Bosons with pair hopping on the two-sublattice honeycomb lattice at filling 1/2

Each site of the infinite two-sublattice honeycomb lattice (every bond joins an A to a B) holds any number of bosons, n = b†b. An A site (1/2 of all) has 3 neighbours, and a B site has 3 neighbours.
H = −Σ_⟨ij⟩ K_ij + Σ u_i, with K_ij = b_i†b_j + ½b_i†²b_j² + h.c. and u = 5n(n − 1), to which B sites add 4n.
Bound e, the lowest energy per site at mean density ⟨n⟩ = 1/2.

Bounds and percentage ranges are rounded outwards (lower ends down, upper ends up). Gaps and other percentages come from the printed numbers.

Anderson's bound writes H as a sum of overlapping cluster Hamiltonians h, each at least its lowest level. Single bonds need no chemical potential here. Each h conserves N = Σ n, so small N can be diagonalized (levels at or near the minimum are rounded down, to certified floors). For the tail of large N, h is bounded by a sum of one-site floors, since K_ij ≤ κ_i + κ_j with κ = ½n + ½n².
A bond, from A to B, has h = −K₁₂ + (1/3)u₁ + (1/3)u₂. On |0, 2⟩, |1, 1⟩, |2, 0⟩ it is [6, −√2, −1; −√2, 4/3, −√2; −1, −√2, 10/3]. For N = 0…2 the lowest levels are 0, −0.5352, 0.101. For whole n the floor is (7/6)n² − (13/6)n ≥ 2n − 11/3 on A and (7/6)n² − (5/6)n ≥ 2n − 5/3 on B, so h ≥ 2N − 16/3, which is at least 0.6666 from N = 3 on. So e ≥ 3/2 × (−0.5352) ≥ −0.803.

For the star of bonds around a B site, let h be u − 0.09n at the centre, plus the mean of u − 0.09n − 3K over its 3 neighbours. For N = 0…4 the lowest levels are 0, −0.683, −1.0642, −1.063, 0.186. For whole n the floor is 3.5n² − 2.59n ≥ 1.2n − 0.29 on the centre and (7/6)n² − (659/300)n ≥ 1.2n − 2.23 on each of 3 tips, so h ≥ 1.2N − 6.98, which is at least −0.98 from N = 5 on. The stars add up to H with u replaced by u − 0.09n, so e ≥ 0.045 + 1/2 × (−1.0642) ≥ −0.488.

Trial states bound e from above. The best Gutzwiller product of one-site states that was found has probabilities P(0), P(1), … ≈ 0.292, 0.672, 0.035, 0.001, <0.001, … with |⟨b⟩| = 0.67 on A, and 0.757, 0.232, 0.011, <0.001, … with |⟨b⟩| = 0.49 on B. From its unrounded amplitudes, on-site energy 0.7594 and hopping −1.0393 give e ≤ −0.279. Products of clusters of 2 sites, holding 1/3 of the bonds, give −0.306. Those of 4 sites, holding 1/2 of the bonds, give −0.322.

In the table, a cluster's bonds first have equal weights within a class, each with its share of its ends. Then each u, n and bond gets its own weight. The chemical potential is optimized for every entry. Sectors up to the listed N are certified one by one, on symmetric states, which hold the lowest level by Perron–Frobenius. A double star is a bond and every bond that touches it. A ball of radius 2 has the sites within two steps of one, and their bonds. Gaps from the reweighted bounds to −0.322 are relative to T = 1.01, the size of the hopping energy in the cluster product.
clusters | sites | N ≤ | states in the largest sector | e ≥ (equal) | e ≥ (reweighted) | gap | seconds
bonds | 2 | 24 | 25 | −0.803 | −0.803 | 48% | 0.08
stars | 4, 4 | 6 | 23 | −0.534 | −0.487 | 16% | 0.1
double stars | 6 | 9 | 728 | −0.510 | −0.479 | 16% | 0.3
hexagons | 6 | 9 | 370 | −0.528 | −0.528 | 20% | 0.1
balls of radius 2 | 10, 10 | 17 | 116356 | −0.476 | −0.436 | 11% | 150

Once averaged over the lattice's symmetries, a state has the same ⟨n⟩, ⟨u⟩ and ⟨K⟩ throughout each class, and reweighting exploits that. The optimum of the equally weighted balls of radius 2 has these uncertified averages (leaving out a cluster whose bonds' best weights are nearly 0, where any missing share lies):
part | averages | its best share of the class's u or K
α: 1 A site of degree 3 | ⟨n⟩ = 0.83, ⟨u⟩ = 0.22 | 0.57
β: 3 B sites of degree 3 | ⟨n⟩ = 0.25, ⟨u⟩ = 1.10 | 0.99
γ: 6 A sites of degree 1 | ⟨n⟩ = 0.90, ⟨u⟩ = 0.26 | 0.42
3 bonds α–β | ⟨K⟩ = 0.63 | 0.54
6 bonds β–γ | ⟨K⟩ = 0.79 | 0.45
After reweighting, ⟨u⟩ = 0.21 on A sites, ⟨u⟩ = 0.96 on B sites and ⟨K⟩ = 0.68 on bonds. Leaving the weights of n, of u or of the bonds unoptimized gives −0.440, −0.448 or −0.463. With all weights free, also making equivalent sites agree on every P(n) up to n = 4 adds nothing visible. Thus −0.436 ≤ e ≤ −0.322, and the Gutzwiller bound is too high by 4.2% to 16% of T.

With the hopping scaled by s, using reweighted double stars:
s | e ≥ | Gutzwiller e ≤ | its largest |⟨b⟩|
1/4 | −0.024 | 0.001 | <0.01
1/2 | −0.103 | 0.001 | <0.01
3/4 | −0.252 | −0.067 | 0.53
5/4 | −0.771 | −0.573 | 0.72
As e is concave in s, the true hopping energy at s = 1 is at least (−0.771 + 0.322)/0.25 = −1.796 and at most (−0.322 + 0.103)/0.5 = −0.438.